Sharing the kinetic energy among the terms of the potential 2√r + 0.5r + r^(3/2)

In the continuum in three dimensions, H = −∇² + V(r) (ħ = 1, mass ½), with V(r) = 2√r + 0.5r + r^(3/2). Bound the lowest level E for ℓ = 0, ℓ = 4 and ℓ = 6 by splitting H into three one-term problems. Errors, in brackets, are relative to the kinetic energy.

Bounds are rounded outwards (lower ones down, upper ones up), and the scaled levels ε are rounded down. Errors come from the printed numbers.

Give each term a share x of T = −∇². The lowest level of a sum is at least the sum of the lowest levels, which by scaling are 2^(4/5) x^(1/5) ε for 2√r, 0.5^(2/3) x^(1/3) ε for 0.5r and x^(3/7) ε for r^(3/2). Each ε is the level for coefficients of unit size. It depends on λ, where the centrifugal term is (λ² − ¼)/r². Validated node counts bound ε from below. The best shares make ⟨T⟩ equal in the pieces' own ground states. Next, λ²/r² can have its own shares y, so that a piece's kinetic part is proportional to x(−d²/dr² − 1/(4r²)) + yλ²/r², and its own λ is λ√(y/x). The best y make the pieces agree on ⟨1/r²⟩ too. Moments are uncertified, as is a piece's slack, which is its energy in the true state minus its lowest level. Errors are measured from the middle of the true level's interval.

For ℓ = 0, λ = 0.5, and the true level has 5.392323 < E < 5.392324, ⟨T⟩ ≈ 1.66 and ⟨1/r²⟩ ≈ 2.38. With ε = 1.83339, 2.3381 and 2.70809, equal shares give 2.562 + 1.021 + 1.691, or E ≥ 5.27 (7.4%), and ⟨T⟩ ≈ 1.54, 1.02 and 2.17. Shares 0.303, 0.161 and 0.536 give 2.51401 + 0.80128 + 2.07296, or E ≥ 5.3882 (0.25%), with ⟨T⟩ ≈ 1.66, 1.66 and 1.66, and ⟨1/r²⟩ ≈ 2.52, 2.39 and 2.29. With both kinds of share:
term | x | y | own λ | ε | level | ⟨1/r²⟩ | share of slack
2√r | 0.28 | 0.341 | 0.55178 | 1.86195 | 2.51318 | 2.38 | 63%
0.5r | 0.16 | 0.163 | 0.50467 | 2.34335 | 0.80141 | 2.38 | 1%
r^(3/2) | 0.56 | 0.496 | 0.47056 | 2.6608 | 2.07536 | 2.38 | 36%
This sums to E ≥ 5.3899 (0.15%), so y removes 41% of the error. The radial function exp(−½(r/b)²) has ⟨H⟩ ≈ 1.5/b² + 2.0741√b + 0.56419b + 1.27846b^(3/2). At b = 0.95 that is 1.6620 + 2.0216 + 0.5360 + 1.1838, so E ≤ 5.404 (0.70%). The radial function exp(−½(r/b)^1.8) has ⟨H⟩ ≈ 1.2412153/b² + 2.1662141√b + 0.617764b + 1.472553b^(3/2). At b = 0.865 that is 1.658880 + 2.014696 + 0.534366 + 1.184664, so E ≤ 5.39261 (0.017%).

For ℓ = 4, λ = 4.5, and the true level has 13.0307048 < E < 13.0307049, ⟨T⟩ ≈ 4.50 and ⟨1/r²⟩ ≈ 0.185. With ε = 3.21233, 5.79442 and 8.45069, equal shares give 4.490 + 2.531 + 5.277, or E ≥ 12.29 (16%), and ⟨T⟩ ≈ 2.69, 2.53 and 6.79. Shares 0.176, 0.141 and 0.683 give 3.95136 + 1.89990 + 7.17678, or E ≥ 13.0280 (0.060%), with ⟨T⟩ ≈ 4.49, 4.49 and 4.50, and ⟨1/r²⟩ ≈ 0.188, 0.186 and 0.184. With both kinds of share:
term | x | y | own λ | ε | level | ⟨1/r²⟩
2√r | 0.14 | 0.183 | 5.1449 | 3.36341 | 3.952114 | 0.185
0.5r | 0.13 | 0.142 | 4.7031 | 5.93959 | 1.895473 | 0.185
r^(3/2) | 0.73 | 0.675 | 4.3272 | 8.21996 | 7.182800 | 0.185
This sums to E ≥ 13.03038 (0.0072%), so y removes 88% of the error. The radial function r⁴ exp(−½(r/b)^1.8) has ⟨H⟩ ≈ 4.0162874/b² + 3.2522838√b + 1.3395714b + 4.4694843b^(3/2). At b = 0.945 that is 4.4973964 + 3.1615812 + 1.2658950 + 4.1058694, so E ≤ 13.030742 (0.00083%).

For ℓ = 6, λ = 6.5, and the true level has 16.2379282 < E < 16.2379283, ⟨T⟩ ≈ 5.74 and ⟨1/r²⟩ ≈ 0.119. With ε = 3.65155, 7.1559 and 11.0528, equal shares give 5.104 + 3.126 + 6.902, or E ≥ 15.13 (19%), and ⟨T⟩ ≈ 3.06, 3.13 and 8.87. Shares 0.152, 0.134 and 0.714 give 4.36184 + 2.30681 + 9.56691, or E ≥ 16.2355 (0.042%), with ⟨T⟩ ≈ 5.74, 5.74 and 5.74, and ⟨1/r²⟩ ≈ 0.121, 0.120 and 0.119. With both kinds of share:
term | x | y | own λ | ε | level | ⟨1/r²⟩
2√r | 0.12 | 0.156 | 7.4111 | 3.82758 | 4.360984 | 0.120
0.5r | 0.12 | 0.135 | 6.8943 | 7.40891 | 2.302121 | 0.119
r^(3/2) | 0.76 | 0.709 | 6.2781 | 10.7696 | 9.574579 | 0.119
This sums to E ≥ 16.23768 (0.0043%), so y removes 90% of the error. The radial function r⁶ exp(−½(r/b)^1.8) has ⟨H⟩ ≈ 5.3022176/b² + 3.5607502√b + 1.6000002b + 5.8046923b^(3/2). At b = 0.961 that is 5.7413070 + 3.4906251 + 1.5376002 + 5.4684505, so E ≤ 16.237983 (0.00095%).